A two-dimensional exciton moving across a magnetic field

An electron and a hole with mass ratio m_h/m_e = 7 have pseudomomentum K = 0.5 across a field B = 1, which puts their guiding centres K/B = 0.5 apart. In units with reduced mass and Coulomb coupling 1, their relative motion has H = ½(p + A)² + (7/128)(x − 0.5)² + (7/128)y² − 1/r, with A = (−0.375y, 0.375x). Enclose E, the lowest level, in the 2D continuum.

Bounds, including intermediate ones, are rounded outwards (lower ones down, upper ones up). Gaps and percentages come from the printed numbers.

Expanded, H = H₀ − 1/r with H₀ = ½p² + 0.125r² − (7/128)x + 0.375L_z + 7/512. Its normal modes have Ω⁴ − 0.78125Ω² + 0.01196 = 0, or Ω = 0.125 and 0.875. So its spectrum starts at E₀ = 0.5.

By the diamagnetic inequality, 0.4965(p + A)² − 1/r ≥ −2/0.993. The rest of H is at least 0.027, so E ≥ −1.988. Giving 0.21p² to the attraction puts its level n = 1/2 at −2/0.42. Then H₀ − 0.21p² has Ω⁴ − 0.57125Ω² + 1.914e-5 = 0, or Ω = 0.005789 and 0.7558; and a classical minimum of −189/1024, so it's at least 0.196. Together, E ≥ −4.566. From above, the trial function e^(−λr) with n, m = 1/2, 0 has ⟨H⟩ = 0.5λ² − 2λ + 7/512 + 0.1875/λ², and λ = 2 gives E ≤ −1.939.

To prove E ≥ ε, show that H − ε has no negative eigenvalue. For a share t of the kinetic energy, write H − ε = [t(p² + λ²)/2 − 1/r] + W. The bracket is diagonal in the Sturmians, which are Coulomb functions with the common exponent λ and ⟨1/r⟩ = 1. Its entries are tλn − 1, with n = radial nodes + |m| + ½, so only the first few are negative. If W ≥ 0, then W ≥ WP(PWP)⁻¹PW for any projector P (Aronszajn), and with P on a few Sturmians that leaves a finite matrix. For one function φ, with w = ⟨s, Wφ⟩ on each Sturmian s, the determinant changes sign, so that one negative eigenvalue is lifted, if ⟨φ, Wφ⟩ + Σw²/(tλn − 1) < 0. Sturmians left out of a table have w = 0.

Take t = 0.43, λ = 2.2 and ε = −1.984. Then H₀ − 0.215p² has Ω⁴ − 0.56625Ω² + 3.51563e-6 = 0, or Ω = 0.00249172 and 0.752492; and a classical minimum of −0.440918, so it's at least −0.063427. That is at least ε + tλ²/2 = −0.9434, so W ≥ 0. For the single Sturmian φ with n, m = 1/2, 0, which L_z annihilates,
  Wφ = [0.627/r − 0.422328125 + 0.125r² − (7/128)x]φ.
The table has each operator's element between s and φ at λ = 1. By scaling, w is their sum with the weights −0.422328125/2.2 ≈ −0.19197, 0.125/2.2³ ≈ 0.011739 and −0.0546875/2.2² ≈ −0.011299, plus 0.627 for s = φ.
s (n, m) | overlap | r² | x | w | tλn − 1 | w²/(tλn − 1)
1/2, 0 | 1/2 | 3/4 | 0 | 0.5398 | −0.527 | −0.5529
3/2, 0 | −1/2 | −9/4 | 0 | 0.06957 | 0.419 | 0.01155
3/2, 1 | 0 | 0 | 3√2/8 | −0.005992 | 0.419 | 8.6e-5
3/2, −1 | 0 | 0 | 3√2/8 | −0.005992 | 0.419 | 8.6e-5
5/2, 0 | 0 | 9/4 | 0 | 0.02641 | 1.365 | 5.1e-4
5/2, 1 | 0 | 0 | −√6/8 | 0.003460 | 1.365 | 8.8e-6
5/2, −1 | 0 | 0 | −√6/8 | 0.003460 | 1.365 | 8.8e-6
7/2, 0 | 0 | −3/4 | 0 | −0.008804 | 2.311 | 3.4e-5
The last column and ⟨φ, Wφ⟩ = 0.5398 add up to −8.2e-4 < 0. That lifts the bracket's only negative entry, so E ≥ −1.984.

A mixture φ = Σ c·s does better, at t = 0.43, λ = 2.5 and ε = −1.95. Then H₀ − 0.215p² has Ω⁴ − 0.56625Ω² + 3.51563e-6 = 0, or Ω = 0.00249172 and 0.752492; and a classical minimum of −0.440918, so it's at least −0.063427. That covers ε + tλ²/2 = −0.60625. With ⟨X⟩ for ⟨s, Xφ⟩ at λ = 2.5,
  w = ⟨s, Wφ⟩ = 1.425·n·c − 1.161328125⟨1⟩ + 0.125⟨r²⟩ − 0.0546875⟨x⟩, as L_z annihilates φ.
s (n, m) | c | ⟨1⟩ | ⟨r²⟩ | ⟨x⟩ | w | tλn − 1 | w²/(tλn − 1)
1/2, 0 | 10 | 2.200 | 0.6240 | 0 | 4.648 | −0.4625 | −46.71
3/2, 0 | −1 | −2.600 | −2.064 | 0 | 0.6240 | 0.6125 | 0.6357
3/2, 1 | 0 | 0 | 0 | 1.103 | −0.06032 | 0.6125 | 0.0059
3/2, −1 | 0 | 0 | 0 | 1.103 | −0.06032 | 0.6125 | 0.0059
5/2, 0 | 0 | 0.4000 | 2.448 | 0 | −0.1585 | 1.6875 | 0.015
5/2, 1 | 0 | 0 | 0 | −0.8328 | 0.04554 | 1.6875 | 0.0012
5/2, −1 | 0 | 0 | 0 | −0.8328 | 0.04554 | 1.6875 | 0.0012
7/2, 0 | 0 | 0 | −1.200 | 0 | −0.1500 | 2.7625 | 0.0081
7/2, 1 | 0 | 0 | 0 | 0.13856 | −0.007578 | 2.7625 | 2.1e-5
7/2, −1 | 0 | 0 | 0 | 0.13856 | −0.007578 | 2.7625 | 2.1e-5
9/2, 0 | 0 | 0 | 0.1920 | 0 | 0.02400 | 3.8375 | 1.5e-4
Here Σ cw = 45.86 and the last column sums to −46.04. Their total is negative, so E ≥ −1.95.

Now P takes all Sturmians with n ≤ N. The upper bound is Rayleigh–Ritz's in the same shells, with its own λ, and both are checked in interval arithmetic.
N | functions | λ | t | lower | upper | gap/binding | seconds, given λ
1/2 | 1 | 2.1 | 0.43 | −1.9516 | −1.9394 | 0.0050 | 0.01
3/2 | 4 | 1.7 | 0.43 | −1.94216 | −1.941622 | 2.2e-4 | 0.01
5/2 | 9 | 2 | 0.43 | −1.941743 | −1.941672 | 2.9e-5 | 0.01
9/2 | 25 | 2 | 0.43 | −1.94169487 | −1.94169424 | 2.6e-7 | 0.02
The binding energy obeys 2.44169424 ≤ E₀ − E ≤ 2.44169487, and relative gaps use its lower end. The earlier lower bounds fall short of the best upper one by 1.9% (diamagnetic inequality), 107% (shared kinetic energy), 1.7% (one-function projection) and 0.34% (mixture).

Perturbation theory from −2 adds 31/512 at first order, and −0.0024261 (|m| = 0) and −2.4533e-4 (|m| = 1) at second order. Its total, −1.942125, is below the best lower bound by 0.018% of the binding energy.

The best Ritz function's moments (uncertified), with the first trial's in brackets, are ⟨1/r⟩ ≈ 4.08 (4.00), ⟨x²⟩ ≈ 0.173 (0.188), ⟨y²⟩ ≈ 0.172 (0.188), ⟨x⟩ ≈ 0.00756 (0) and ⟨L_z⟩ ≈ −2.81e-5 (0). The weights of abs(m) = 0, 1 and 2 are 0.999909, 9.0e-5 and 1.6e-8.

Varying K/B, which leaves E₀ the same:
K/B | binding at least | at most
0.05 | 2.4550 | 2.4551
0.3 | 2.4503 | 2.4504
0.5 | 2.4416 | 2.4417
0.65 | 2.4324 | 2.4325

The lowest level of H + gx is concave in g, and its slope is the mean ⟨x⟩. So the chords between lower bounds at ±g and E ≤ −1.94169424 enclose that mean.
g | lower at g | lower at −g | mean ≥ | ≤
0.02 | −1.94157132 | −1.94187383 | 0.0061 | 0.0090
0.002 | −1.94168003 | −1.94171027 | 0.00710 | 0.00802
0.0002 | −1.94169336 | −1.94169639 | 0.0044 | 0.0108
The exciton's velocity is dE/dK = 7/64·(0.5 − ⟨x⟩), so 0.05381 ≤ dE/dK ≤ 0.05392, against 7/128 without the field.